Partition function of an Ising spin glass on a wheel of 9 spokes

Spins σ = ±1 on sites a to j have H = −ΣJσσ′ over 18 bonds.
J = 1: ab, ac, ad, aj, de
J = −1: ae, af, ag, ah, ai, bc, bj, cd, ef, fg, gh, hi, ij
Bound ln Z at kT = 2.

Bounds are rounded outwards (lower ones down, upper ones up), and the gaps between them come from the printed numbers.

As a trial state, keep only the tree aj, bc, cd, de, ef, fg, gh, hi, ij. Correlations multiply along it, with t = tanh(1/2) = 0.4621, so the other bonds' J⟨σσ⟩ are: ab via jihgfedc, −t⁹; ac via jihgfed, t⁸; ad via jihgfe, −t⁷; ae via jihgf, t⁶; af via jihg, −t⁵; ag via jih, t⁴; ah via ji, −t³; ai via j, t²; bj via cdefghi, t⁸. Gibbs–Bogoliubov adds (t² − t³ + t⁴ − t⁵ + t⁶ − t⁷ + 2t⁸ − t⁹)/T to 10 ln 2 + 9 ln cosh(1/2), so ln Z ≥ 8.086. Retuning the tree's correlations gives 8.119, with ij moving most, to −0.63.

If a random tree contains each bond with probability ρ, then H is the mean of tree models with couplings J/ρ, and convexity bounds ln Z from above. With the two trees
ac, ae, af, aj, bc, de, gh, hi, ij
ab, ad, ag, ah, ai, bj, cd, ef, fg
equally likely, ln Z ≤ 10 ln 2 + 9 ln cosh(1) ≤ 10.836. Over all 5,776 spanning trees, ρ is the effective resistance: 17/38 on ab, ac, ad, ae, af, ag, ah, ai, aj; 21/38 on bc, bj, cd, de, ef, fg, gh, hi, ij. That gives 10.857.

Any n sites can hold Σρ ≤ n − 1, and within that limit the best ρ evens out |J|/ρ. The densest part is the whole graph, with Σ|J| = 18 for nine tree bonds. So ln Z ≤ 10 ln 2 + 9 ln cosh(1) ≤ 10.836, whatever the signs.

Splitting Z by the relative signs of some spins merges them into one, which feels the sum of their fields. Each line bounds one branch's ln Z with its own best ρ, after any constant ΣJσσ′/T among the merged spins.
a = b: field d − e − f − g − h − i; 1/2 + 9 ln 2 + 6 ln cosh(11/12) + 2 ln cosh(1/2) ≤ 9.210
a = −b: field 2c + d − e − f − g − h − i + 2j; −1/2 + 9 ln 2 + 8 ln cosh(17/16) ≤ 9.596
a = b = f: field d − 2e − 2g − h − i; 8 ln 2 + 5 ln cosh(1) + 2 ln cosh(1/2) ≤ 7.9544
a = b = −f: field d − h − i; 1 + 8 ln 2 + 2 ln cosh(3/4) + 5 ln cosh(1/2) ≤ 7.6623
a = −b = f: field 2c + d − 2e − 2g − h − i + 2j; −1 + 8 ln 2 + 3 ln cosh(7/6) + 4 ln cosh(9/8) ≤ 8.3717
a = −b = −f: field 2c + d − h − i + 2j; 8 ln 2 + 5 ln cosh(1) + 2 ln cosh(1/2) ≤ 7.9544
a = b = f = h: field d − 2e − 3g − 2i; −1/2 + 7 ln 2 + ln cosh(3/2) + 3 ln cosh(1) + 2 ln cosh(1/2) ≤ 6.750
a = b = f = −h: field d − 2e − g; 1/2 + 7 ln 2 + 2 ln cosh(1) + 3 ln cosh(1/2) ≤ 6.580
a = b = −f = h: field d − g − 2i; 1/2 + 7 ln 2 + ln cosh(1) + 5 ln cosh(1/2) ≤ 6.387
a = b = −f = −h: field d + g; 3/2 + 7 ln 2 + 5 ln cosh(1/2) ≤ 6.953
a = −b = f = h: field 2c + d − 2e − 3g − 2i + 2j; −3/2 + 7 ln 2 + ln cosh(3/2) + 2 ln cosh(5/4) + 3 ln cosh(7/6) ≤ 7.178
a = −b = f = −h: field 2c + d − 2e − g + 2j; −1/2 + 7 ln 2 + 3 ln cosh(7/6) + ln cosh(1) + 2 ln cosh(1/2) ≤ 6.725
a = −b = −f = h: field 2c + d − g − 2i + 2j; −1/2 + 7 ln 2 + 2 ln cosh(5/4) + 2 ln cosh(1) + 2 ln cosh(1/2) ≤ 6.732
a = −b = −f = −h: field 2c + d + g + 2j; 1/2 + 7 ln 2 + 3 ln cosh(1) + 3 ln cosh(1/2) ≤ 7.014
The table sums Z over these branches and those of further splits, giving each its own retuned tree for the lower bound. The spins are picked greedily for the upper bound, in an untimed search. Gaps are relative to ln Z − 10 ln 2, which by enumeration is 1.603.
spins merged | ln Z ≥ | ln Z ≤ | gap | time
ab | 8.270 | 10.115 | 115% | 0.1 s
abf | 8.420 | 9.405 | 61% | 0.1 s
abfh | 8.496 | 8.897 | 25% | 0.2 s
abfhd | 8.531 | 8.545 | 0.87% | 0.1 s
abfhdi | 8.533 | 8.534 | 0.062% | 0.06 s

Of nine rings of 3 bonds, abc, abj, acd, ade, aef, afg, agh and ahi are frustrated; of nine rings of 4 bonds, abji and ahij are frustrated. Enumeration gives the levels −10 (×2), −8 (×22), −6 (×82), −4 (×156), … and ln Z = 8.534. Bethe's choice ρ = 1 gives 9.094, which the bounds already show to be too high. At other temperatures, without branching, ln Z is bounded as follows.
T | tree ≥ | exact | reweighted ≤
8 | 7.00 | 7.06 | 7.21
4 | 7.22 | 7.40 | 8.02
1 | 11.48 | 11.94 | 18.86
1/2 | 20.80 | 20.89 | 36.70